A local average in the Blume–Emery–Griffiths model on the trellis lattice

The infinite trellis lattice has sites A and B in each cell (x,y). The bonds are A–A(1,0), A–B, A–B(−1,0), A–B(0,−1), B–B(1,0) and their translates, where a bare letter means cell 0. Each site has a spin σ = +1, 0 or −1. The Boltzmann weight has a factor (4/3)^(σᵢσⱼ) · (2/3)^(σᵢ²σⱼ²) for each bond. Bound ⟨σᵢ²⟩ on site A, averaged over the lattice's symmetries, in any periodic Gibbs state.

Bounds are rounded outwards (lower ones down, upper ones up), and the gaps between them come from the printed numbers.

Averaging over lattice symmetries and reversing all spins keeps a state Gibbs. In a Gibbs state any finite set of free sites has Boltzmann probabilities given its boundary (the Dobrushin–Lanford–Ruelle equations), but the boundary's distribution is unknown. So any quantity's average lies between its least and greatest conditional mean, and terms that average to zero by symmetry may be added to it first. The tables give these conditional means, with one boundary state for each distinct row of means, and in each ⟨X⟩ is the wanted average.

Let site 0 = A be free, with the boundary 1 = A(1,0), 2 = A(−1,0), 3 = B, 4 = B(−1,0), 5 = B(0,−1). Take X = σ₀², Y = (σ₁² + σ₂² + σ₃² + σ₄² + σ₅²)/5, V = (σ₀²σ₁² + σ₀²σ₂²)/2 and W = σ₃²σ₄². By symmetry ⟨X⟩ = ⟨Y⟩ and ⟨V⟩ = ⟨W⟩.
boundary | odds +:0:− | X | Y | V | W | X − (7/22)(X − Y) | X − (5/21)(X − Y) + (1/54)(V − W)
+++++ | 1048576:1889568:59049 | 0.370 | 1 | 0.370 | 1 | 0.570 | 0.508
++++0 | 65536:104976:6561 | 0.407 | 4/5 | 0.407 | 1 | 0.532 | 0.490
++++− | 4096:13122:729 | 0.2688 | 1 | 0.2688 | 1 | 0.501 | 0.429
+++0+ | 65536:104976:6561 | 0.40716 | 4/5 | 0.40716 | 0 | 0.532 | 0.50823
+++00 | 4096:5832:729 | 0.453 | 3/5 | 0.453 | 0 | 0.500 | 0.496
+++0− | 256:729:81 | 0.316 | 4/5 | 0.316 | 0 | 0.470 | 0.437
+++−0 | 256:729:81 | 0.316 | 4/5 | 0.316 | 1 | 0.470 | 0.419
+++−− | 128:729:72 | 200/929 | 1 | 200/929 | 1 | 0.465 | 0.388
++000 | 256:324:81 | 337/661 | 2/5 | 337/661 | 0 | 0.475 | 0.493
++00− | 32:81:18 | 50/131 | 3/5 | 50/131 | 0 | 0.451 | 0.441
++0−− | 16:81:16 | 32/113 | 4/5 | 32/113 | 0 | 2782/6215 | 0.411
++−−0 | 16:81:16 | 32/113 | 4/5 | 32/113 | 1 | 2782/6215 | 0.393
+0+++ | 65536:104976:6561 | 0.407 | 4/5 | 0.204 | 1 | 0.532 | 0.486
+0++0 | 4096:5832:729 | 0.45275 | 3/5 | 0.22638 | 1 | 0.500 | 0.473
+0++− | 256:729:81 | 0.316 | 4/5 | 0.158 | 1 | 0.470 | 0.416
+0+0+ | 4096:5832:729 | 0.453 | 3/5 | 0.226 | 0 | 0.500 | 0.492
+0+00 | 256:324:81 | 337/661 | 2/5 | 0.255 | 0 | 0.475 | 0.488
+0+0− | 32:81:18 | 50/131 | 3/5 | 25/131 | 0 | 0.451 | 0.437
+0+−0 | 32:81:18 | 50/131 | 3/5 | 25/131 | 1 | 0.451 | 0.419
+0+−− | 16:81:16 | 32/113 | 4/5 | 16/113 | 1 | 2782/6215 | 0.390
+0000 | 16:18:9 | 25/43 | 1/5 | 25/86 | 0 | 0.460 | 0.496
+000− | 4:9:4 | 8/17 | 2/5 | 4/17 | 0 | 0.448 | 0.458
+−000 | 4:9:4 | 8/17 | 2/5 | 8/17 | 0 | 0.448 | 0.462
00+++ | 4096:5832:729 | 0.453 | 3/5 | 0 | 1 | 0.500 | 0.469
00++0 | 256:324:81 | 337/661 | 2/5 | 0 | 1 | 0.475 | 0.465
00++− | 32:81:18 | 50/131 | 3/5 | 0 | 1 | 0.451 | 0.415
00+0+ | 256:324:81 | 337/661 | 2/5 | 0 | 0 | 0.475 | 0.484
00+00 | 16:18:9 | 25/43 | 1/5 | 0 | 0 | 0.460 | 0.491
00+0− | 4:9:4 | 8/17 | 2/5 | 0 | 0 | 0.448 | 0.454
00+−0 | 4:9:4 | 8/17 | 2/5 | 0 | 1 | 0.448 | 0.435
00000 | 1:1:1 | 2/3 | 0 | 0 | 0 | 0.455 | 0.508
X − (7/22)(X − Y) is least at ++0−−, ++−−0 and +0+−−, so ⟨X⟩ ≥ 2782/6215. X − (5/21)(X − Y) + (1/54)(V − W) is greatest at +++0+, so ⟨X⟩ ≤ 0.5083.

Using every such identity gives a linear program for the boundary states' probabilities. Each row below adds one set of free sites, which replaces any that it contains. Gaps are relative to |⟨σᵢ²⟩ − 2/3|, the distance from random states, which is 0.200 at the last row's midpoint.
region added | unknowns | ⟨σᵢ²⟩ ≥ | ⟨σᵢ²⟩ ≤ | gap | time
each single site | 70 | 0.448 | 0.494 | 23% | <0.01 s
B(−1,0), A | 196 | 0.453 | 0.488 | 18% | 0.02 s
A, A(1,0) | 770 | 0.461 | 0.473 | 6.0% | 0.4 s
B(0,−1), A | 1,651 | 0.461 | 0.473 | 6.0% | 3 s
A, B, A(1,0) | 1,455 | 0.461 | 0.473 | 6.0% | 2 s

In row 2, the range is [0.265, 0.615] from one region and its own symmetries alone, [0.450, 0.502] with identities between single sites and [0.453, 0.488] with those between pairs. The largest shifts, in total variation, that each neighbour alone can cause in a site's distribution sum to as much as 5×7/43 ≈ 0.814, so Dobrushin's criterion proves the Gibbs state unique. With the weight (4/3)^(σᵢσⱼ) changed to w^(σᵢσⱼ), row 2 gives [0.448, 0.455] at w = 11/10, [0.450, 0.465] at w = 6/5, [0.466, 0.592] at w = 5/3 and [0.505, 0.906] at w = 5/2.